CO₂²⁰⁺ as an unsymmetric line: a lower bound from the local energy of a Jastrow function, built term by term from a shortlist

Two electrons move around these fixed nuclei, with positions (x, y, z) in bohr:
  1: charge 6 at (0, 0, 0.066)
  2: charge 8 at (0, 0, 0.466)
  3: charge 8 at (0, 0, −0.494)
E is the ground-state energy. In atomic units, without the constant repulsion between the nuclei, H = −∇²/2 + V, where ∇ acts on the coordinates of both electrons, u is the distance between them, and V is 1/u plus the sum over electrons and nuclei of −(charge)/(distance). Write Δ for ∇².
A variational calculation with many Gaussians gives −112.107, a little above E (computed). The task is to prove a lower bound without a basis set.

Terms that are alike share a coefficient, and are written as sums:
  Σ is over all the nuclei
  Σ_A is over nucleus 1
  Σ_B is over nucleus 2
  Σ_C is over nucleus 3
  Σ_K is over the pair (1, 2), 0.40 apart
  Σ_L is over the pair (1, 3), 0.56 apart
  Σ_M is over the pair (2, 3), 0.96 apart
Inside a sum, a is an electron's distance from the first nucleus and b from the second. So |∇a| = 1 and Δa = 2/a, and c = ∇a·∇b is the cosine of the angle between the directions to the two nuclei. Also r² = x² + y² + z². A term for one electron stands for its sum over both.
Terms for both electrons depend on u and, inside a sum, on the electrons' distances a₁ and a₂ from the nucleus, on Hylleraas's coordinates s = a₁ + a₂ and t = a₁ − a₂, and on the scalar product h of their positions measured from it. In those terms p = a₁a₂, and c is instead h/p, the cosine of the angle between the electrons. Then
  |∇s|² = 2, |∇t|² = 2, |∇u|² = 2, |∇h|² = (s² + t²)/2, ∇s·∇t = 0, ∇s·∇u = s(1 − c)/u, ∇s·∇h = sc, ∇t·∇u = t(1 + c)/u, ∇t·∇h = −tc, ∇u·∇h = −u, Δs = 2s/p, Δt = −2t/p, Δu = 4/u, Δh = 0.

The local energy of φ = exp(−S) is
  W = Hφ/φ = V + ΔS/2 − |∇S|²/2.
For any state ψ, integration by parts gives ⟨ψ|H − W|ψ⟩ = ∫|∇ψ − ψ∇φ/φ|²/2 ≥ 0, so E ≥ inf W (Barta's inequality). Here S must be finite inside the region. It may have cusps, but no kink across a surface, which would add a delta function to W. W is concave in the coefficients of S, so optimizing them is a convex problem with one constraint for each configuration, and only a few constraints are active. Adding a multiple of f to S changes W at the rate Δf/2 − ∇S·∇f. It can raise the best bound by at most its coefficient times the sum of these rates, weighted by the active constraints' Lagrange multipliers. Limits are for ε → 0⁺. Where W diverges, the constraint is that its leading coefficient is not negative, and the rates are those of that coefficient. The rates use the printed coefficients. Multipliers and optimized values are only computed. The multipliers add up to 1, apart from those where W diverges, and negligible ones are left out. “Proved” means that W ≥ the bound was verified for all configurations by interval arithmetic on boxes, with 1/r as a coordinate far away, and with each pole bounded through its coefficient. In six dimensions that is costly, so only the last S is proved. To keep it affordable, the optimization holds the coefficient of each pole at a nucleus above 0.096, and that of 1/u above 0.15. The proved bound is rounded down, and the gaps and the final percentage come from the printed energies.

Start with S = α Σ_A(a) + β Σ_B(a) + γ Σ_C(a), a product of orbitals on all the nuclei. W's poles at the nuclei must not be negative, so α ≥ 6, β ≥ 8 and γ ≥ 8. But far away all the ∇a are parallel, so |∇S|² tends to at least 968, and the best bound is only −484. S needs each cusp only near its own nucleus.

The first new term comes from a scan of logarithms and reciprocals of sums over the nuclei, with constants sized from the charges and the variational calculation. Every candidate in turn is added, with all the coefficients roughly optimized, and one is picked by how much of the gap to the computed E it closes, with a penalty for its length. The other candidates shown are sampled afterwards, favouring those that gain, but leaving out any that beat it or nearly tie.

Round 1. About 170 candidates are tried for a term δf, including these:
  f = ln(Σ(exp(−6a))), for which, with m for the sum, ∇m = Σ((−6 exp(−6a))∇a), Δm = Σ((36 − 12/a) exp(−6a)) and Δf = Δm/m − |∇m|²/m².
  f = ln(Σ(1/(0.1 + a²))), for which, with m for the sum, ∇m = Σ((−2a/(0.1 + a²)²)∇a), Δm = Σ(8a²/(0.1 + a²)³ − 6/(0.1 + a²)²) and Δf = Δm/m − |∇m|²/m².
  f = ln(Σ_A(exp(−8a)) + 1.5 Σ_B(exp(−8a)) + Σ_C(exp(−8a))).
  f = 1/Σ(1/(1 + a)), for which, with m for the sum, ∇m = Σ((−1/(1 + a)²)∇a), Δm = Σ(2/(1 + a)³ − 2/(a(1 + a)²)) and Δf = 2|∇m|²/m³ − Δm/m².
With all the coefficients optimized again:
  f | best δ | bound
  ln(Σ(exp(−6a))) | −1.2 | −118
  ln(Σ(1/(0.1 + a²))) | no gain (meaning under about 1% of what is left to gain)
  ln(Σ_A(exp(−8a)) + 1.5 Σ_B(exp(−8a)) + Σ_C(exp(−8a))) | −0.91 | −124
  1/Σ(1/(1 + a)) | 66 | −124
Keep ln(Σ(exp(−6a))), so that S = α Σ_A(a) + β Σ_B(a) + γ Σ_C(a) + δ ln(Σ(exp(−6a))).
Refined further, the optimum has δ ≈ −1.26, γ ≈ 0.945, β ≈ 1.29 and α ≈ −0.401, and before rounding gives inf W ≈ −117.6 (computed), which leaves a gap of 5.5 to the computed E.
At the optimum, the active constraints are:
  (1) electron 1 at (−0.02, 0, 0.57), 0.11 from nucleus 2; electron 2 at (0.06, 0, 0.3), 0.18 from nucleus 2; u ≈ 0.28: multiplier 0.4
  (2) electron 1 at (−0.15, 0, 0.35), 0.19 from nucleus 2; electron 2 at (0.15, 0, 0.35), 0.19 from nucleus 2; u ≈ 0.30: multiplier 0.35
  (3) electron 1 at (0, 0, −0.6), 0.11 from nucleus 3; electron 2 at (0, 0, 0.33), 0.14 from nucleus 2; u ≈ 0.93: multiplier 0.25

Later terms often gain nothing until others are there, so a larger search, which is not shown, first makes a shortlist. From about 290 simple terms, sized in the same way, it adds many to S, picking each to reduce the mean square of W's shortfall below a goal near the computed E. It then drops the least useful of them until 10 are left, and repeats the adding and dropping twice more.
The later rounds go back to the S of round 1, and only decide in what order to add these terms, and when to stop. Each optimizes roughly with every unused one, then fully with the three that look best, and keeps the best of those. Their pairs are tried too, and the best pair is kept instead if it does clearly better and none of the three gains much alone. Only then are the pairs shown, without near-ties. A few other terms are drawn at random for comparison. They are never kept, and are left out if they nearly tie with the best of the three, or beat it.

Round 2. The shortlist has 10 candidates for a term ηf, and these look best:
  f = u/(0.5 + u), Δf = 4/(u(0.5 + u)) − 8/(0.5 + u)² + 4u/(0.5 + u)³.
  f = ln(0.03 Σ_A(exp(−6a)) + Σ_B(exp(−6a)) + Σ_C(exp(−6a))).
  f = ln(Σ_A(exp(−4a)) + 5 Σ_B(exp(−4a)) + Σ_C(exp(−4a))).
Others, for comparison:
  f = ln(0.1 Σ_A(exp(−10a)) + Σ_B(exp(−10a)) + Σ_C(exp(−10a))).
  f = ln(0.02 + r²), Δf = 6/(0.02 + r²) − 4r²/(0.02 + r²)².
With all the coefficients optimized again:
  f | rates at (1), (2), (3) | weighted sum | best η | bound
  u/(0.5 + u) | −6.0, −6.4, −1.3 | −5.0 | −0.18 | −116.9
  ln(0.03 Σ_A(exp(−6a)) + Σ_B(exp(−6a)) + Σ_C(exp(−6a))) | −16, 6.3, −22 | −9.7 | −0.19 | −116.4
  ln(Σ_A(exp(−4a)) + 5 Σ_B(exp(−4a)) + Σ_C(exp(−4a))) | −8.6, 5.1, −8.3 | −3.7 | −0.78 | −115.7
  ln(0.1 Σ_A(exp(−10a)) + Σ_B(exp(−10a)) + Σ_C(exp(−10a))) | −23, 12, −35 | −14 | −0.11 | −116.4
  ln(0.02 + r²) | −8.8, 2.8, 0.83 | −2.3 | −0.054 | −117.5
Keep ln(Σ_A(exp(−4a)) + 5 Σ_B(exp(−4a)) + Σ_C(exp(−4a))), so that S = α Σ_A(a) + β Σ_B(a) + γ Σ_C(a) + δ ln(Σ(exp(−6a))) + η ln(Σ_A(exp(−4a)) + 5 Σ_B(exp(−4a)) + Σ_C(exp(−4a))).
Refined further, the optimum has η ≈ −0.778, δ ≈ −0.901, γ ≈ 0.627, β ≈ 0.222 and α ≈ −0.179, and before rounding gives inf W ≈ −115.7 (computed), which leaves a gap of 3.6.
At the optimum, the active constraints are:
  (1) electron 1 at (−0.16, 0, 0.36), 0.19 from nucleus 2; electron 2 at (0.16, 0, 0.36), 0.19 from nucleus 2; u ≈ 0.32: multiplier 0.52
  (2) electron 1 at (−0.006, 0, 0.536), 0.070 from nucleus 2; electron 2 at (0.122, 0, 0.048), 0.12 from nucleus 1; u ≈ 0.50: multiplier 0.36
  (3) electron 1 at (−0.11, 0, 0.38), 0.14 from nucleus 2; electron 2 at (0.14, 0, 0.04), 0.14 from nucleus 1; u ≈ 0.42: multiplier 0.12
  (4) electron 1 at (ε, 0, 0.066), on nucleus 1; electron 2 at (0.07, 0, 0.36), 0.13 from nucleus 2; u ≈ 0.30: εW → α − 5.33δ − 1.89η − 6 (to three digits), multiplier 0.35

Round 3. The shortlist has nine candidates for a term ζf, and these look best:
  f = u/(0.5 + u).
  f = Σ_M((a − b)²/(a + b)²), Δf = Σ_M(4(a − b)/(a(a + b)²) − 4(a − b)/(b(a + b)²) + 4(1 − c)/(a + b)² − 4(a − b)²/(a(a + b)³) − 4(a − b)²/(b(a + b)³) + 12(1 + c)(a − b)²/(a + b)⁴).
  f = Σ(u²/(1 + s)), Δf = Σ(12/(1 + s) − 4s(1 − c)/(1 + s)² − 2su²/(p(1 + s)²) + 4u²/(1 + s)³).
Others, for comparison:
  f = Σ_A(u²/(0.3 + s + u)²), Δf = Σ_A(12/(0.3 + s + u)² − 8s(1 − c)/(0.3 + s + u)³ − 24u/(0.3 + s + u)³ − 4su²/(p(0.3 + s + u)³) + 12su(1 − c)/(0.3 + s + u)⁴ + 24u²/(0.3 + s + u)⁴).
  f = ln(0.01 + r²), Δf = 6/(0.01 + r²) − 4r²/(0.01 + r²)².
  f = ln(Σ_A(exp(−6a)) + Σ_B(exp(−6a)) + 5 Σ_C(exp(−6a))).
  f = Σ_C(ln(0.1 + a²)), Δf = Σ_C(6/(0.1 + a²) − 4a²/(0.1 + a²)²).
With all the coefficients optimized again:
  f | rates at (1), (2), (3), (4) | weighted sum | best ζ | bound
  u/(0.5 + u) | −6.9, −5.3, −2.8, 0 | −5.8 | −0.16 | −114.9
  Σ_M((a − b)²/(a + b)²) | 13, −4.3, 8.0, 0 | 6.2 | 0.081 | −115.4
  Σ(u²/(1 + s)) | −4.8, −12, −1.5, −0.054 | −7.0 | −0.060 | −115.3
  Σ_A(u²/(0.3 + s + u)²) | −2.1, −2.0, −2.0, −0.25 | −2.1 | −0.29 | −115.2
  ln(0.01 + r²) | 1.1, −15, 11, 0 | −3.5 | no gain
  ln(Σ_A(exp(−6a)) + Σ_B(exp(−6a)) + 5 Σ_C(exp(−6a))) | 22.2, −23.5, 5.45, −4.75 | 2.1 | 0.19 | −115.4
  Σ_C(ln(0.1 + a²)) | 3.9, −9.7, 10, 0 | −0.26 | no gain
Keep u/(0.5 + u), so that S = α Σ_A(a) + β Σ_B(a) + γ Σ_C(a) + δ ln(Σ(exp(−6a))) + η ln(Σ_A(exp(−4a)) + 5 Σ_B(exp(−4a)) + Σ_C(exp(−4a))) + ζu/(0.5 + u).
Refined further, the optimum has ζ ≈ −0.163, η ≈ −0.519, δ ≈ −1, γ ≈ 0.781, β ≈ 0.694 and α ≈ −0.236, and before rounding gives inf W ≈ −114.92 (computed), which leaves a gap of 2.8.
At the optimum, the active constraints are:
  (1) electron 1 at (0.096, 0.001, 0.377), 0.13 from nucleus 2; electron 2 at (0.171, 0, 0.052), 0.17 from nucleus 1; u ≈ 0.33: multiplier 0.614
  (2) electron 1 at (0, 0, 0.56), 0.094 from nucleus 2; electron 2 at (0.16, 0, 0.29), 0.24 from nucleus 2; u ≈ 0.31: multiplier 0.2
  (3) electron 1 at (0.01, 0, 0.55), 0.085 from nucleus 2; electron 2 at (0.17, 0, 0.06), 0.17 from nucleus 1; u ≈ 0.52: multiplier 0.15
  (4) electron 1 at (0, 0, 0.55), 0.084 from nucleus 2; electron 2 at (0, 0, −0.63), 0.14 from nucleus 3; u ≈ 1.2: multiplier 0.03
  (5) electron 1 at (−0.17, 0, 0.35), 0.21 from nucleus 2; electron 2 at (0.17, 0, 0.35), 0.21 from nucleus 2; u ≈ 0.34: multiplier 0.006
  (6) electron 1 at (ε, 0, 0.066), on nucleus 1; electron 2 at (0.07, 0, 0.36), 0.13 from nucleus 2; u ≈ 0.30: εW → α − 5.33δ − 1.89η − 6 (to three digits), multiplier 0.94

Round 4. The shortlist has eight candidates for a term κf, and these look best:
  f = Σ_B(t²/(0.2 + u)), Δf = Σ_B(4/(0.2 + u) − 4t²/(p(0.2 + u)) − 4t²(2 + c)/(u(0.2 + u)²) + 4t²/(0.2 + u)³).
  f = ln(0.03 Σ_A(exp(−6a)) + Σ_B(exp(−6a)) + Σ_C(exp(−6a))).
  f = Σ_M((a − b)²/(a + b)²).
Others, for comparison:
  f = 1/(0.1 + r²), Δf = 8r²/(0.1 + r²)³ − 6/(0.1 + r²)².
  f = Σ_K((a − b)³), Δf = Σ_K(−6a²/b + 30a + 6b²/a − 30b − 12ac + 12bc).
  f = Σ_C(ln(0.2 + a)), Δf = Σ_C(2/(a(0.2 + a)) − 1/(0.2 + a)²).
With all the coefficients optimized again:
  f | rates at (1), (2), (3), (4), (5), (6) | weighted sum | best κ | bound
  Σ_B(t²/(0.2 + u)) | −5.3, 3.5, 1.1, −4.8, 3.7, 0 | −2.5 | −0.065 | −114.83
  ln(0.03 Σ_A(exp(−6a)) + Σ_B(exp(−6a)) + Σ_C(exp(−6a))) | 9.7, −4.4, 2.5, −3.6, 16, −1.2 | 4.3 | 0.088 | −114.60
  Σ_M((a − b)²/(a + b)²) | 6.0, 5.2, 1.9, 4.5, 12, 0 | 5.2 | 0.083 | −114.63
  1/(0.1 + r²) | −22, 66, 66, 110, 24, 0 | 13 | no gain
  Σ_K((a − b)³) | 1.3, −3.9, −5.4, −4.5, 1.8, 0.48 | −0.46 | −0.11 | −114.88
  Σ_C(ln(0.2 + a)) | 3.5, −6.3, −6.2, −17, 1.1, 0 | −0.54 | no gain
Keep ln(0.03 Σ_A(exp(−6a)) + Σ_B(exp(−6a)) + Σ_C(exp(−6a))), so that S = α Σ_A(a) + β Σ_B(a) + γ Σ_C(a) + δ ln(Σ(exp(−6a))) + η ln(Σ_A(exp(−4a)) + 5 Σ_B(exp(−4a)) + Σ_C(exp(−4a))) + ζu/(0.5 + u) + κ ln(0.03 Σ_A(exp(−6a)) + Σ_B(exp(−6a)) + Σ_C(exp(−6a))).
Refined further, the optimum has κ ≈ 0.0915, ζ ≈ −0.198, η ≈ −0.843, δ ≈ −0.92, γ ≈ 0.836, β ≈ 0.486 and α ≈ −0.297, and before rounding gives inf W ≈ −114.6 (computed), which leaves a gap of 2.5.
At the optimum, the active constraints are:
  (1) electron 1 at (0.1, 0, 0.38), 0.13 from nucleus 2; electron 2 at (0.13, 0, 0.1), 0.13 from nucleus 1; u ≈ 0.28: multiplier 0.367
  (2) electron 1 at (0.01, 0, 0.57), 0.10 from nucleus 2; electron 2 at (0.15, 0, 0.28), 0.24 from nucleus 2; u ≈ 0.32: multiplier 0.24
  (3) electron 1 at (0.01, 0, 0.555), 0.090 from nucleus 2; electron 2 at (0.174, 0, −0.073), 0.22 from nucleus 1; u ≈ 0.65: multiplier 0.2
  (4) electron 1 at (0.1, 0, 0.37), 0.14 from nucleus 2; electron 2 at (0.18, 0, −0.07), 0.23 from nucleus 1; u ≈ 0.45: multiplier 0.19
  (5) electron 1 at (0, 0, 0.55), 0.084 from nucleus 2; electron 2 at (0.16, 0, −0.58), 0.18 from nucleus 3; u ≈ 1.1: multiplier 0.003
  (6) electron 1 at (ε, 0, 0.066), on nucleus 1; electron 2 at (0.07, 0, 0.36), 0.13 from nucleus 2; u ≈ 0.30: εW → α − 5.33δ − 1.89η − 1.16κ − 6 (to three digits), multiplier 0.8

Round 5. The shortlist has seven candidates for a term νf, and these look best:
  f = Σ_M(ln(0.02 + ab)), Δf = Σ_M(2a/(b(0.02 + ab)) + 2b/(a(0.02 + ab)) + 2c/(0.02 + ab) − a²/(0.02 + ab)² − b²/(0.02 + ab)² − 2abc/(0.02 + ab)²).
  f = ln(Σ_A(exp(−10a)) + Σ_B(exp(−10a)) + 5 Σ_C(exp(−10a))).
  f = Σ_M((a − b)²/(a + b)²).
Others, for comparison:
  f = Σ_K(b/(0.05 + a)), Δf = Σ_K(2/(b(0.05 + a)) − 2b/(a(0.05 + a)²) − 2c/(0.05 + a)² + 2b/(0.05 + a)³).
  f = Σ(t²/(0.2 + s)), Δf = Σ(4/(0.2 + s) − 4t²/(p(0.2 + s)) − 2st²/(p(0.2 + s)²) + 4t²/(0.2 + s)³).
  f = Σ_M(ln(a² + b²)), Δf = Σ_M(12/(a² + b²) − 4a²/(a² + b²)² − 4b²/(a² + b²)² − 8abc/(a² + b²)²).
With all the coefficients optimized again:
  f | rates at (1), (2), (3), (4), (5), (6) | weighted sum | best ν | bound
  Σ_M(ln(0.02 + ab)) | −14, −42, −32, −12, −61, 0 | −24 | −0.0033 | −114.53
  ln(Σ_A(exp(−10a)) + Σ_B(exp(−10a)) + 5 Σ_C(exp(−10a))) | −6.4, 22, 14, 33, 9.8, −9.6 | 4.4 | 0.023 | −114.53
  Σ_M((a − b)²/(a + b)²) | 6.4, 7.2, 1.5, 4.8, 6.2, 0 | 5.3 | 0.068 | −114.31
  Σ_K(b/(0.05 + a)) | 48, 7.2, 22, 24, 8.4, −160 | −100 | no gain
  Σ(t²/(0.2 + s)) | 8.3, 0.35, −8.4, 4.3, −5.1, −1.6 | 0.97 | no gain
  Σ_M(ln(a² + b²)) | 12.7, −11.5, −13.9, 9.72, −26.7, 0 | 0.89 | 0.10 | −114.55
Keep Σ_M((a − b)²/(a + b)²), so that S = α Σ_A(a) + β Σ_B(a) + γ Σ_C(a) + δ ln(Σ(exp(−6a))) + η ln(Σ_A(exp(−4a)) + 5 Σ_B(exp(−4a)) + Σ_C(exp(−4a))) + ζu/(0.5 + u) + κ ln(0.03 Σ_A(exp(−6a)) + Σ_B(exp(−6a)) + Σ_C(exp(−6a))) + ν Σ_M((a − b)²/(a + b)²).
Refined further, the optimum has ν ≈ 0.0688, κ ≈ 0.0717, ζ ≈ −0.174, η ≈ −0.855, δ ≈ −0.928, γ ≈ 0.899, β ≈ 0.449 and α ≈ −0.383, and before rounding gives inf W ≈ −114.31 (computed), which leaves a gap of 2.2.
At the optimum, the active constraints with the largest multipliers, apart from those where W diverges, are:
  (1) electron 1 at (0.08, 0, 0.36), 0.13 from nucleus 2; electron 2 at (0.22, 0, −0.04), 0.24 from nucleus 1; u ≈ 0.42: multiplier 0.57
  (2) electron 1 at (0.004, 0, 0.547), 0.081 from nucleus 2; electron 2 at (0.237, 0, −0.556), 0.24 from nucleus 3; u ≈ 1.1: multiplier 0.2
  (3) electron 1 at (0.08, 0, 0.35), 0.14 from nucleus 2; electron 2 at (0.24, 0, −0.55), 0.25 from nucleus 3; u ≈ 0.91: multiplier 0.11
  (4) electron 1 at (0.01, 0, 0.56), 0.095 from nucleus 2; electron 2 at (0.16, 0, 0.09), 0.16 from nucleus 1; u ≈ 0.49: multiplier 0.07

Round 6. The shortlist has six candidates for a term τf, and these look best:
  f = Σ_B(t²/(0.2 + u)).
  f = Σ_M(ln(0.02 + ab)).
  f = ln(Σ_A(exp(−10a)) + Σ_B(exp(−10a)) + 5 Σ_C(exp(−10a))).
Others, for comparison:
  f = Σ_L((a − b)³), Δf = Σ_L(−6a²/b + 30a + 6b²/a − 30b − 12ac + 12bc).
  f = Σ_B(u/(0.3 + s)²), Δf = Σ_B(4/(u(0.3 + s)²) − 4s(1 − c)/(u(0.3 + s)³) − 4su/(p(0.3 + s)³) + 12u/(0.3 + s)⁴).
  f = Σ(t²/(0.2 + s)).
With all the coefficients optimized again:
  f | best τ | bound
  Σ_B(t²/(0.2 + u)) | −0.043 | −114.19
  Σ_M(ln(0.02 + ab)) | no gain
  ln(Σ_A(exp(−10a)) + Σ_B(exp(−10a)) + 5 Σ_C(exp(−10a))) | 0.026 | −114.27
  Σ_L((a − b)³) | 0.16 | −114.22
  Σ_B(u/(0.3 + s)²) | no gain
  Σ(t²/(0.2 + s)) | no gain
Some pairs, as τf + ξg:
  f | g | best τ, ξ | bound
  Σ_B(t²/(0.2 + u)) | ln(Σ_A(exp(−10a)) + Σ_B(exp(−10a)) + 5 Σ_C(exp(−10a))) | −0.041, 0.025 | −114.16
  ln(Σ_A(exp(−10a)) + Σ_B(exp(−10a)) + 5 Σ_C(exp(−10a))) | Σ_M(ln(0.02 + ab)) | 0.029, 0.0013 | −114.24
  Σ_B(t²/(0.2 + u)) | Σ_M(ln(0.02 + ab)) | −0.099, 0.0061 | −113.91
Keep Σ_B(t²/(0.2 + u)) and Σ_M(ln(0.02 + ab)), so that S = α Σ_A(a) + β Σ_B(a) + γ Σ_C(a) + δ ln(Σ(exp(−6a))) + η ln(Σ_A(exp(−4a)) + 5 Σ_B(exp(−4a)) + Σ_C(exp(−4a))) + ζu/(0.5 + u) + κ ln(0.03 Σ_A(exp(−6a)) + Σ_B(exp(−6a)) + Σ_C(exp(−6a))) + ν Σ_M((a − b)²/(a + b)²) + τ Σ_B(t²/(0.2 + u)) + ξ Σ_M(ln(0.02 + ab)).
Refined further, the optimum has ξ ≈ 0.00601, τ ≈ −0.096, ν ≈ 0.178, κ ≈ 0.0621, ζ ≈ −0.183, η ≈ −0.858, δ ≈ −0.934, γ ≈ 0.877, β ≈ 0.509 and α ≈ −0.434, and before rounding gives inf W ≈ −113.91 (computed), which leaves a gap of 1.8.
At the optimum, the active constraints are:
  (1) electron 1 at (−0.12, 0, 0.37), 0.15 from nucleus 2; electron 2 at (0.25, 0, −0.05), 0.28 from nucleus 1; u ≈ 0.56: multiplier 0.41
  (2) electron 1 at (0, 0, 0.58), 0.11 from nucleus 2; electron 2 at (0.24, 0, −0.05), 0.27 from nucleus 1; u ≈ 0.67: multiplier 0.39
  (3) electron 1 at (0, 0, 0.41), 0.056 from nucleus 2; electron 2 at (0, 0, 0.27), 0.20 from nuclei 1 and 2; u ≈ 0.14: multiplier 0.1
  (4) electron 1 at (0.03, 0, 0.13), 0.071 from nucleus 1; electron 2 at (0.02, 0, 0.37), 0.098 from nucleus 2; u ≈ 0.24: multiplier 0.1
  (5) electron 1 at (ε, 0, 0.066), on nucleus 1; electron 2 at (0.07, 0, 0.36), 0.13 from nucleus 2; u ≈ 0.30: εW → α − 5.33δ − 1.89η − 1.16κ − 6 (to three digits), multiplier 1.2
  (6) electron 1 at (ε², 0, 0.466), on nucleus 2; electron 2 at (ε, 0, 0.466 − 0.3ε), on nucleus 2; u → 0: ε²W → β − 5.49δ − 3.83η − 5.96κ − 4.17ν + 48ξ − 8 (to three digits), multiplier 0.36

Round 7. The shortlist has four candidates for a term θf, and these look best:
  f = ln(Σ_A(exp(−10a)) + Σ_B(exp(−10a)) + 5 Σ_C(exp(−10a))).
  f = Σ_L(ab/(a + b)), Δf = Σ_L(2a/(b(a + b)) + 2b/(a(a + b)) + 2c/(a + b) − 2a(2 + c)/(a + b)² − 2b(2 + c)/(a + b)² + 4ab(1 + c)/(a + b)³).
  f = Σ(u²/(1 + s)).
Others, for comparison:
  f = Σ(u/(1 + s)²), Δf = Σ(4/(u(1 + s)²) − 4s(1 − c)/(u(1 + s)³) − 4su/(p(1 + s)³) + 12u/(1 + s)⁴).
  f = Σ_A(u³/(1 + s)³), Δf = Σ_A(24u/(1 + s)³ − 18su(1 − c)/(1 + s)⁴ − 6su³/(p(1 + s)⁴) + 24u³/(1 + s)⁵).
The rates are left out, because not all their weighted sums are reliable.
With all the coefficients optimized again:
  f | best θ | bound
  ln(Σ_A(exp(−10a)) + Σ_B(exp(−10a)) + 5 Σ_C(exp(−10a))) | 0.039 | −113.84
  Σ_L(ab/(a + b)) | 0.28 | −113.82
  Σ(u²/(1 + s)) | −0.019 | −113.80
  Σ(u/(1 + s)²) | −0.060 | −113.89
  Σ_A(u³/(1 + s)³) | −0.16 | −113.82
One pair, as θf + ωg:
  f | g | best θ, ω | bound
  Σ_L(ab/(a + b)) | ln(Σ_A(exp(−10a)) + Σ_B(exp(−10a)) + 5 Σ_C(exp(−10a))) | 0.31, 0.045 | −113.73
Keep Σ_L(ab/(a + b)) and ln(Σ_A(exp(−10a)) + Σ_B(exp(−10a)) + 5 Σ_C(exp(−10a))), so that S = α Σ_A(a) + β Σ_B(a) + γ Σ_C(a) + δ ln(Σ(exp(−6a))) + η ln(Σ_A(exp(−4a)) + 5 Σ_B(exp(−4a)) + Σ_C(exp(−4a))) + ζu/(0.5 + u) + κ ln(0.03 Σ_A(exp(−6a)) + Σ_B(exp(−6a)) + Σ_C(exp(−6a))) + ν Σ_M((a − b)²/(a + b)²) + τ Σ_B(t²/(0.2 + u)) + ξ Σ_M(ln(0.02 + ab)) + θ Σ_L(ab/(a + b)) + ω ln(Σ_A(exp(−10a)) + Σ_B(exp(−10a)) + 5 Σ_C(exp(−10a))).
Refined further, the optimum has ω ≈ 0.0448, θ ≈ 0.308, ξ ≈ 0.00675, τ ≈ −0.107, ν ≈ 0.207, κ ≈ 0.0747, ζ ≈ −0.174, η ≈ −0.764, δ ≈ −1.04, γ ≈ 0.923, β ≈ 0.865 and α ≈ −0.704, and before rounding gives inf W ≈ −113.73 (computed), which leaves a gap of 1.6.
At the optimum, the active constraints with the largest multipliers, apart from those where W diverges, are:
  (1) electron 1 at (0, 0, 0.61), 0.14 from nucleus 2; electron 2 at (0.18, 0, −0.04), 0.21 from nucleus 1; u ≈ 0.67: multiplier 0.31
  (2) electron 1 at (−0.22, 0, 0.39), 0.23 from nucleus 2; electron 2 at (0.22, 0, 0.39), 0.23 from nucleus 2; u ≈ 0.44: multiplier 0.22
  (3) electron 1 at (0.05, 0, 0.39), 0.091 from nucleus 2; electron 2 at (0.1, 0, 0.11), 0.11 from nucleus 1; u ≈ 0.28: multiplier 0.19
  (4) electron 1 at (0, 0, 0.432), 0.034 from nucleus 2; electron 2 at (0, 0, 0.314), 0.15 from nucleus 2; u ≈ 0.12: multiplier 0.08

Round 8. The shortlist has two candidates for a term σf:
  f = Σ(u²/(1 + s)).
  f = ln(Σ_A(exp(−10a)) + Σ_B(exp(−10a)) + 0.1 Σ_C(exp(−10a))).
Others, for comparison:
  f = ln(Σ_A(exp(−6a)) + Σ_B(exp(−6a)) + 30 Σ_C(exp(−6a))).
  f = Σ_A(u³/(0.2 + s)³), Δf = Σ_A(24u/(0.2 + s)³ − 18su(1 − c)/(0.2 + s)⁴ − 6su³/(p(0.2 + s)⁴) + 24u³/(0.2 + s)⁵).
  f = ln(Σ_A(exp(−6a)) + Σ_B(exp(−6a)) + 0.03 Σ_C(exp(−6a))).
  f = Σ_L(ln(0.02 + ab)), Δf = Σ_L(2a/(b(0.02 + ab)) + 2b/(a(0.02 + ab)) + 2c/(0.02 + ab) − a²/(0.02 + ab)² − b²/(0.02 + ab)² − 2abc/(0.02 + ab)²).
With all the coefficients optimized again:
  f | best σ | bound
  Σ(u²/(1 + s)) | −0.019 | −113.65
  ln(Σ_A(exp(−10a)) + Σ_B(exp(−10a)) + 0.1 Σ_C(exp(−10a))) | −0.061 | −113.60
  ln(Σ_A(exp(−6a)) + Σ_B(exp(−6a)) + 30 Σ_C(exp(−6a))) | −0.030 | −113.71
  Σ_A(u³/(0.2 + s)³) | no gain
  ln(Σ_A(exp(−6a)) + Σ_B(exp(−6a)) + 0.03 Σ_C(exp(−6a))) | −0.049 | −113.70
  Σ_L(ln(0.02 + ab)) | 0.0030 | −113.71
One pair, as σf + λg:
  f | g | best σ, λ | bound
  ln(Σ_A(exp(−10a)) + Σ_B(exp(−10a)) + 0.1 Σ_C(exp(−10a))) | Σ(u²/(1 + s)) | −0.056, −0.017 | −113.53
Keep ln(Σ_A(exp(−10a)) + Σ_B(exp(−10a)) + 0.1 Σ_C(exp(−10a))) and Σ(u²/(1 + s)), so that S = α Σ_A(a) + β Σ_B(a) + γ Σ_C(a) + δ ln(Σ(exp(−6a))) + η ln(Σ_A(exp(−4a)) + 5 Σ_B(exp(−4a)) + Σ_C(exp(−4a))) + ζu/(0.5 + u) + κ ln(0.03 Σ_A(exp(−6a)) + Σ_B(exp(−6a)) + Σ_C(exp(−6a))) + ν Σ_M((a − b)²/(a + b)²) + τ Σ_B(t²/(0.2 + u)) + ξ Σ_M(ln(0.02 + ab)) + θ Σ_L(ab/(a + b)) + ω ln(Σ_A(exp(−10a)) + Σ_B(exp(−10a)) + 5 Σ_C(exp(−10a))) + σ ln(Σ_A(exp(−10a)) + Σ_B(exp(−10a)) + 0.1 Σ_C(exp(−10a))) + λ Σ(u²/(1 + s)).
Refined further, the optimum has λ ≈ −0.0172, σ ≈ −0.0565, ω ≈ 0.0538, θ ≈ 0.37, ξ ≈ 0.00712, τ ≈ −0.0876, ν ≈ 0.211, κ ≈ 0.0771, ζ ≈ −0.167, η ≈ −0.847, δ ≈ −0.911, γ ≈ 0.921, β ≈ 0.832 and α ≈ −0.677, and before rounding gives inf W ≈ −113.53 (computed), which leaves a gap of 1.4.

With the coefficients rounded one at a time, optimizing the rest again, and with room left for the interval arithmetic,
  S = −0.61 Σ_A(a) + 0.772 Σ_B(a) + 0.905 Σ_C(a) − 0.913 ln(Σ(exp(−6a))) − 0.86 ln(Σ_A(exp(−4a)) + 5 Σ_B(exp(−4a)) + Σ_C(exp(−4a))) − 0.17u/(0.5 + u) + 0.08 ln(0.03 Σ_A(exp(−6a)) + Σ_B(exp(−6a)) + Σ_C(exp(−6a))) + 0.2 Σ_M((a − b)²/(a + b)²) − 0.09 Σ_B(t²/(0.2 + u)) + 0.007 Σ_M(ln(0.02 + ab)) + 0.3 Σ_L(ab/(a + b)) + 0.05 ln(Σ_A(exp(−10a)) + Σ_B(exp(−10a)) + 5 Σ_C(exp(−10a))) − 0.05 ln(Σ_A(exp(−10a)) + Σ_B(exp(−10a)) + 0.1 Σ_C(exp(−10a))) − 0.02 Σ(u²/(1 + s))
is proved to give E ≥ −113.7. Without the electrons' repulsion the energy would be −115.91 (computed), so the bound recovers about 58% of what the repulsion adds.